# Finding the square that refutes an approximate density matrix: one C–N σ bond and one lone pair of the molecule C=C(N)OO with its C2–N bond stretched to 1.85 Å

The molecule C₂H₅NO₂ (SMILES C=C(N)OO, with its heavy atoms numbered from the left), with its C2–N bond stretched from 1.39 to 1.85 Å. We keep 4 electrons in 3 localized RHF/6-31G* orbitals, and freeze the other 36. Filled in the mean field: 1 = σ(C2–N), 2 = sp(N). Empty: 3 = σ*(C2–N).

H = Σ h_pq E_pq + ½ Σ (pq|rs) (E_pq E_rs − δ_qr E_ps), where E_pq = a†_p↑ a_q↑ + a†_p↓ a_q↓. It is defined by these rounded integrals, in millihartree, with h_pq = h_qp and (pq|rs) = (qp|rs) = (rs|pq). Any others are zero.
h11 = −2099, h22 = −2084, h33 = −1593, h12 = −128, h13 = 285, h23 = 54
(11|11) = 596, (11|22) = 467, (11|33) = 576, (22|22) = 708, (22|33) = 473, (33|33) = 601
(12|12) = 29, (13|13) = 176, (23|23) = 28
(11|12) = 22, (11|13) = −18, (11|23) = −25, (22|12) = 25, (22|13) = −146, (22|23) = −11, (33|12) = 17, (33|13) = −2, (33|23) = −22
(12|13) = −7, (12|23) = −25, (13|23) = −2

Proved bounds are rounded outwards. Means, estimates and other approximate numbers below are rounded one at a time, so a list of them can miss its exact total in the last digit, and one that shows as zero may just be small.

Several common approximations to the lowest energy E of 4 electrons aren't the energy of any state, so they can fall below E. When one does, its one- and two-electron density matrices must give a negative mean to some operator that is really nonnegative. The aim is to find a simple one, a square |A|² = A†A, since the same squares are what a rigorous lower bound would need.

## A trial state

H is small enough to diagonalize numerically, so we use the ground state and its energy to choose a short trial state, allowing up to six configurations and 20 determinants in all. For an upper bound, mix these configurations, where |↑↓2⟩ means a†_1↑ a†_2↓ a†_3↑ a†_3↓ acting on the vacuum, and so on:
φ1 = |220⟩
φ2 = |022⟩
φ3 = |202⟩
φ4 = |↑↓2⟩ − |↓↑2⟩
The determinant |220⟩ has the energy −2·2099 − 2·2084 + 596 + 708 + 4·467 − 2·29 = −5252. By the Slater–Condon rules, the lower triangle of ⟨φi|H + 5252|φj⟩ is
φ1: 0
φ2: 176, 1043
φ3: 28, 29, 1017
φ4: 4, −134, −140, 1748
Take ψ = 50 φ1 − 8 φ2 − φ3 − φ4. Then ⟨ψ|H + 5252|ψ⟩ = −76443 and ⟨ψ|ψ⟩ = 2567, so E ≤ −5252 − 76443/2567 ≤ −5281.7.

## Three approximations

For each excited configuration φk, let v be its matrix element with φ1, d its diagonal element in the matrix above, and s = ⟨φk|φk⟩. Second-order (Epstein–Nesbet) perturbation theory gives it the amplitude −v/d and lowers the energy by v²/d. Treating the excitations as independent solves each 2 × 2 problem with φ1 exactly, which lowers the energy by √((d/2s)² + v²/s) − d/2s. The coupled electron pair approximation CEPA(0) keeps the couplings between the excitations, and solves Σ_l K_kl t_l = −v_k, with K the excited configurations' block of the matrix above. Each excitation then lowers the energy by −v t. We confine all three methods to these configurations, which we picked from the single and double excitations of φ1 in the ground state.

| configuration | v | d | s | second order | independent | CEPA(0) t | −v t |
| --- | --- | --- | --- | --- | --- | --- | --- |
| φ2 | 176 | 1043 | 1 | 29.70 | 28.90 | −0.1703 | 29.97 |
| φ3 | 28 | 1017 | 1 | 0.77 | 0.77 | −0.025 | 0.70 |
| φ4 | 4 | 1748 | 2 | 0.01 | 0.01 | −0.017 | 0.07 |

The energies are about −5282.5 from second-order perturbation theory, −5281.7 from independent excitations and −5282.7 from CEPA(0). Diagonalizing gives E ≈ −5281.9 (computed, not proved), so two of them are too low. Consider CEPA(0).

## Its density matrices

The linear equations make ⟨u|H − E₁|u⟩ stationary, for u = φ1 + Σ t φ and E₁ the energy of φ1, and its value is then Σ v t. So the method's energy is Σ w ⟨u|H|u⟩ for these unnormalized vectors u and weights w, with the amplitudes rounded:
u1 = φ1 − 0.17 φ2 − 0.025 φ3 − 0.017 φ4, with w = 1
u2 = φ1, with w = −0.030103
The last weight makes Σ w ⟨u|u⟩ = 1. With these rounded amplitudes, taking the means of all one- and two-electron operators by the same rule gives the energy −5282.7 and the occupations (1.942, 1.998, 0.060), after rounding. Only φ1 has a negative weight. So a square can be negative only if it is smaller on u1 than on φ1, for their lengths.

## The search

Let P_pp = a_p↓ a_p↑ and P_pq = a_q↓ a_p↑ + a_p↓ a_q↑ remove singlet pairs, let R_pq = (√2 a_q↑ a_p↑, a_q↓ a_p↑ + a_q↑ a_p↓, √2 a_q↓ a_p↓) remove a triplet pair, and let S_pq = ½ a_p† σ a_q, with σ the Pauli matrices. Write P12 for P_pq with p = 1 and q = 2, and so on, and sum a vector's square over its components. Squares of the P and R make up the D condition, those of their adjoints the Q condition, and those of the E and S the G condition. In each of the six types P, R, P†, R†, E and S, start from an operator A that annihilates φ1, and an operator B that takes φ1, or another configuration, to the same place as A takes an excited configuration. The mean of |A + cB|² is least at c = −⟨A†B⟩/⟨B†B⟩, where it is ⟨A†A⟩ − ⟨A†B⟩²/⟨B†B⟩. To find such pairs, compute these means for every A that annihilates φ1 and every B of its type that doesn't, apart from the E_pp and S_pp.

Of the 14 pairs with |⟨A†B⟩| > 0.02 and ⟨B†B⟩ > 0.1, the table has the eight with the largest ⟨A†B⟩²/⟨B†B⟩, taking at most two of each type.

| A | B | ⟨A†A⟩ | ⟨A†B⟩ | ⟨B†B⟩ | least mean |
| --- | --- | --- | --- | --- | --- |
| P33 | P11 | 0.0301 | −0.1700 | 0.9705 | 0.0003 |
| P33 | P22 | 0.0301 | −0.0250 | 0.9988 | 0.0295 |
| P11† | P33† | 0.0289 | −0.1700 | 0.9699 | −0.0009 |
| P12† | P33† | 0.0012 | 0.0340 | 0.9699 | 0.0000 |
| E13 | E31 | 0.0584 | −0.3400 | 1.9398 | −0.0012 |
| E23 | E32 | 0.0018 | −0.0500 | 1.9398 | 0.0005 |
| S13 | S31 | 0.0438 | 0.2550 | 1.4548 | −0.0009 |
| S23 | S32 | 0.0014 | 0.0375 | 1.4548 | 0.0004 |

An operator can take part in several excitations, and then it needs a partner for each. So in each type, take up to ten operators from the leading pairs, and try every set of two to four of them that has an A and a B and is connected by means above 0.02 in size. The best set is the one whose matrix of means ⟨X†Y⟩ has the lowest eigenvalue, after a penalty for each extra operator. Of the 32 sets tried, here is the best in each type, unless it has only two operators, with the lower triangle of its matrix of means.

For removing a singlet pair:
P33: 0.0301
P11: −0.1700, 0.9705
P22: −0.0250, 0.0043, 0.9988
P12: 0.0340, 0.0009, 0.0058, 1.9409
Before rounding, its lowest eigenvalue is about −0.0008.

For moving an electron:
E13: 0.0584
E31: −0.3400, 1.9398
E32: 0.0340, 0.0000, 1.9398
Before rounding, its lowest eigenvalue is about −0.0018.

For moving an electron with a spin matrix:
S13: 0.0438
S31: 0.2550, 1.4548
S32: −0.0255, 0.0000, 1.4548
Before rounding, its lowest eigenvalue is about −0.0013.

## A negative square

Among the best sets of each type, the most negative eigenvalue is about −0.0018, and comes from moving an electron. Rounding its eigenvector gives the square
|E13 + 0.18 E31 − 0.02 E32|²
Its matrix elements ⟨u|·|u⟩ in u1 and u2 are about 0.000218 and 0.065600. With their weights these add up to about −0.00176, and exact arithmetic confirms that the sum is negative. In ψ, which is a real state, the same square has the mean 0.00078.

## Result

So it is proved that no state, pure or mixed, has these density matrices: they break the G condition. The lowest eigenvalues of the whole D, Q and G matrices, in these operators, are about −0.0008, −0.0009 and −0.0018. Imposing all three conditions and minimizing gives a lower bound of about −5281.9 (computed, not proved), which rules out the approximate energy too, by 0.8.

# The same method for one C–N σ bond and one lone pair of the molecule C=C(N)OO with its C2–N bond stretched to 2.20 Å

The molecule C₂H₅NO₂ (SMILES C=C(N)OO, with its heavy atoms numbered from the left), with its C2–N bond stretched from 1.39 to 2.20 Å. We keep 4 electrons in 3 localized RHF/6-31G* orbitals, and freeze the other 36. Filled in the mean field: 1 = σ(C2–N), 2 = sp(N). Empty: 3 = σ*(C2–N).

H = Σ h_pq E_pq + ½ Σ (pq|rs) (E_pq E_rs − δ_qr E_ps), where E_pq = a†_p↑ a_q↑ + a†_p↓ a_q↓. It is defined by these rounded integrals, in millihartree, with h_pq = h_qp and (pq|rs) = (qp|rs) = (rs|pq). Any others are zero.
h11 = −1817, h22 = −2062, h33 = −1542, h12 = −104, h13 = 302, h23 = 52
(11|11) = 507, (11|22) = 432, (11|33) = 508, (22|22) = 733, (22|33) = 450, (33|33) = 544
(12|12) = 27, (13|13) = 179, (23|23) = 30
(11|12) = 22, (11|13) = −9, (11|23) = −23, (22|12) = 14, (22|13) = −160, (22|23) = −9, (33|12) = 17, (33|13) = 1, (33|23) = −21
(12|13) = −3, (12|23) = −27, (13|23) = −1

Several common approximations to the lowest energy E of 4 electrons aren't the energy of any state, so they can fall below E.

## A trial state

H is small enough to diagonalize numerically, so we use the ground state and its energy to choose a short trial state, allowing up to six configurations and 20 determinants in all. For an upper bound, mix these configurations, where |↑↓2⟩ means a†_1↑ a†_2↓ a†_3↑ a†_3↓ acting on the vacuum, and so on:
φ1 = |220⟩
φ2 = |022⟩
φ3 = |↑↓2⟩ − |↓↑2⟩
φ4 = |202⟩
The determinant |220⟩ has the energy −2·1817 − 2·2062 + 507 + 733 + 4·432 − 2·27 = −4844. By the Slater–Condon rules, the lower triangle of ⟨φi|H + 4844|φj⟩ is
φ1: 0
φ2: 179, 653
φ3: 2, −110, 1182
φ4: 30, 27, −94, 851
Take ψ = 50 φ1 − 13 φ2 − φ3 − φ4. Then ⟨ψ|H + 4844|ψ⟩ = −125856 and ⟨ψ|ψ⟩ = 2672, so E ≤ −4844 − 125856/2672 ≤ −4891.1.

## Three approximations

| configuration | v | d | s | second order | independent | CEPA(0) t | −v t |
| --- | --- | --- | --- | --- | --- | --- | --- |
| φ2 | 179 | 653 | 1 | 49.07 | 45.85 | −0.27793 | 49.75 |
| φ3 | 2 | 1182 | 2 | 0.00 | 0.00 | −0.030 | 0.06 |
| φ4 | 30 | 851 | 1 | 1.06 | 1.06 | −0.0297 | 0.89 |

The energies are about −4894.1 from second-order perturbation theory, −4890.9 from independent excitations and −4894.7 from CEPA(0). Diagonalizing gives E ≈ −4891.4 (computed, not proved), so two of them are too low. Consider CEPA(0).

## Its density matrices

The linear equations make ⟨u|H − E₁|u⟩ stationary, for u = φ1 + Σ t φ and E₁ the energy of φ1, and its value is then Σ v t. So the method's energy is Σ w ⟨u|H|u⟩ for these unnormalized vectors u and weights w, with the amplitudes rounded:
u1 = φ1 − 0.278 φ2 − 0.03 φ3 − 0.03 φ4, with w = 1
u2 = φ1, with w = −0.079984
With these rounded amplitudes, taking the means of all one- and two-electron operators by the same rule gives the energy −4894.7 and the occupations (1.844, 1.996, 0.160), after rounding. Only φ1 has a negative weight. So a square can be negative only if it is smaller on u1 than on φ1, for their lengths.

## The search

Of the 14 pairs with |⟨A†B⟩| > 0.02 and ⟨B†B⟩ > 0.1, the table has the eight with the largest ⟨A†B⟩²/⟨B†B⟩, taking at most two of each type.

| A | B | ⟨A†A⟩ | ⟨A†B⟩ | ⟨B†B⟩ | least mean |
| --- | --- | --- | --- | --- | --- |
| P33 | P11 | 0.0800 | −0.2780 | 0.9209 | −0.0039 |
| P33 | P12 | 0.0800 | 0.0600 | 1.8436 | 0.0780 |
| P11† | P33† | 0.0773 | −0.2780 | 0.9200 | −0.0067 |
| P12† | P33† | 0.0036 | 0.0600 | 0.9200 | −0.0003 |
| E13 | E31 | 0.1564 | −0.5560 | 1.8400 | −0.0116 |
| E13 | E32 | 0.1564 | 0.0600 | 1.8400 | 0.1544 |
| S13 | S31 | 0.1173 | 0.4170 | 1.3800 | −0.0087 |
| S13 | S32 | 0.1173 | −0.0450 | 1.3800 | 0.1158 |

Of the 32 sets tried, here is the best in each type, unless it has only two operators, with the lower triangle of its matrix of means.

For removing a singlet pair:
P33: 0.0800
P11: −0.2780, 0.9209
P12: 0.0600, 0.0018, 1.8436
Before rounding, its lowest eigenvalue is about −0.0054.

## A negative square

Among the best sets of each type, the most negative eigenvalue is about −0.0107, and comes from moving an electron. Rounding its eigenvector gives the square
|E13 + 0.3 E31|²
Its matrix elements ⟨u|·|u⟩ in u1 and u2 are about 0.00277 and 0.18000. With their weights these add up to about −0.01163, and exact arithmetic confirms that the sum is negative. In ψ, which is a real state, the same square has the mean 0.00374.

## Result

So it is proved that no state, pure or mixed, has these density matrices: they break the G condition. The lowest eigenvalues of the whole D, Q and G matrices, in these operators, are about −0.0061, −0.0065 and −0.0126. Imposing all three conditions and minimizing gives a lower bound of about −4891.4 (computed, not proved), which rules out the approximate energy too, by 3.3.

# The same method for one C–N σ bond and one lone pair of the molecule C=C(N)OO with its C2–N bond stretched to 3.20 Å

The molecule C₂H₅NO₂ (SMILES C=C(N)OO, with its heavy atoms numbered from the left), with its C2–N bond stretched from 1.39 to 3.20 Å. We keep 4 electrons in 3 localized RHF/6-31G* orbitals, and freeze the other 36. Filled in the mean field: 1 = σ(C2–N), 2 = sp(N). Empty: 3 = σ*(C2–N).

H = Σ h_pq E_pq + ½ Σ (pq|rs) (E_pq E_rs − δ_qr E_ps), where E_pq = a†_p↑ a_q↑ + a†_p↓ a_q↓. It is defined by these rounded integrals, in millihartree, with h_pq = h_qp and (pq|rs) = (qp|rs) = (rs|pq). Any others are zero.
h11 = −1453, h22 = −2039, h33 = −1439, h12 = −37, h13 = 326, h23 = 33
(11|11) = 405, (11|22) = 369, (11|33) = 415, (22|22) = 763, (22|33) = 424, (33|33) = 447
(12|12) = 29, (13|13) = 202, (23|23) = 39
(11|12) = 11, (11|13) = 21, (11|23) = −14, (22|12) = −4, (22|13) = −190, (22|23) = −3, (33|12) = 7, (33|13) = −12, (33|23) = −13
(12|13) = 3, (12|23) = −33, (13|23) = −3

Several common approximations to the lowest energy E of 4 electrons aren't the energy of any state, so they can fall below E.

## A trial state

H is small enough to diagonalize numerically, so we use the ground state and its energy to choose a short trial state, allowing up to six configurations and 20 determinants in all. For an upper bound, mix these configurations, where |↑2↓⟩ means a†_1↑ a†_2↑ a†_2↓ a†_3↓ acting on the vacuum, and so on:
φ1 = |220⟩
φ2 = |022⟩
φ3 = |↑2↓⟩ − |↓2↑⟩
φ4 = |↑↓2⟩ − |↓↑2⟩
φ5 = |2↑↓⟩ − |2↓↑⟩
The determinant |220⟩ has the energy −2·1453 − 2·2039 + 405 + 763 + 4·369 − 2·29 = −4398. By the Slater–Condon rules, the lower triangle of ⟨φi|H + 4398|φj⟩ is
φ1: 0
φ2: 202, 270
φ3: 0, −66, 652
φ4: 6, −48, 6, 620
φ5: −2, −6, 34, −422, 438
Take ψ = 50 φ1 − 27 φ2 − 2 φ3 − 3 φ4 − 2 φ5. Then ⟨ψ|H + 4398|ψ⟩ = −360302 and ⟨ψ|ψ⟩ = 3263, so E ≤ −4398 − 360302/3263 ≤ −4508.4.

## Three approximations

| configuration | v | d | s | second order | independent | CEPA(0) t | −v t |
| --- | --- | --- | --- | --- | --- | --- | --- |
| φ2 | 202 | 270 | 1 | 151.13 | 107.96 | −0.8069 | 162.99 |
| φ3 | 0 | 652 | 2 | 0.00 | 0.00 | −0.069 | 0.00 |
| φ4 | 6 | 620 | 2 | 0.06 | 0.06 | −0.210 | 1.26 |
| φ5 | −2 | 438 | 2 | 0.01 | 0.01 | −0.203 | −0.41 |

The energies are about −4549.2 from second-order perturbation theory, −4506.0 from independent excitations and −4561.8 from CEPA(0). Diagonalizing gives E ≈ −4508.9 (computed, not proved), so two of them are too low. Consider CEPA(0).

## Its density matrices

The linear equations make ⟨u|H − E₁|u⟩ stationary, for u = φ1 + Σ t φ and E₁ the energy of φ1, and its value is then Σ v t. So the method's energy is Σ w ⟨u|H|u⟩ for these unnormalized vectors u and weights w, with the amplitudes rounded:
u1 = φ1 − 0.807 φ2 − 0.069 φ3 − 0.21 φ4 − 0.203 φ5, with w = 1
u2 = φ1, with w = −0.831389
With these rounded amplitudes, taking the means of all one- and two-electron operators by the same rule gives the energy −4561.8 and the occupations (0.600, 1.829, 1.571), after rounding. Only φ1 has a negative weight. So a square can be negative only if it is smaller on u1 than on φ1, for their lengths.

## The search

Of the 24 pairs with |⟨A†B⟩| > 0.02 and ⟨B†B⟩ > 0.1, the table has the eight with the largest ⟨A†B⟩²/⟨B†B⟩, taking at most two of each type.

| A | B | ⟨A†A⟩ | ⟨A†B⟩ | ⟨B†B⟩ | least mean |
| --- | --- | --- | --- | --- | --- |
| P23 | P11 | 1.56506 | −0.32764 | 0.25103 | 1.1374 |
| P33 | P11 | 0.73945 | −0.80700 | 0.25103 | −1.8549 |
| R13 | R12 | 0.51185 | −1.30494 | 1.28749 | −0.8108 |
| P11† | P33† | 0.65125 | −0.80700 | 0.16861 | −3.2112 |
| P12† | P33† | 0.17640 | 0.42000 | 0.16861 | −0.8698 |
| E13 | E31 | 1.40974 | −1.61400 | 0.43868 | −4.5285 |
| E21 | E31 | 0.25882 | 0.46396 | 0.43868 | −0.2319 |
| S13 | S31 | 1.04302 | 1.21050 | 0.31473 | −3.6127 |

Of the 116 sets tried, here is the best in each type, unless it has only two operators, with the lower triangle of its matrix of means.

For removing a triplet pair:
R13: 0.5119
R23: 0.9328, 4.2007
R12: −1.3049, 0.3357, 1.2875
Before rounding, its lowest eigenvalue is about −0.6483.

## A negative square

Among the best sets of each type, the most negative eigenvalue is about −0.7612, and comes from moving an electron. Rounding its eigenvector gives the square
|0.74 E13 + E31|²
Its matrix elements ⟨u|·|u⟩ in u1 and u2 are about 0.48472 and 2.00000. With their weights these add up to about −1.17806, and exact arithmetic confirms that the sum is negative. In ψ, which is a real state, the same square has the mean 0.56544.

## Result

So it is proved that no state, pure or mixed, has these density matrices: they break the G condition. The lowest eigenvalues of the whole D, Q and G matrices, in these operators, are about −0.6483, −0.5004 and −0.9030. Imposing all three conditions and minimizing gives a lower bound of about −4508.9 (computed, not proved), which rules out the approximate energy too, by 52.9.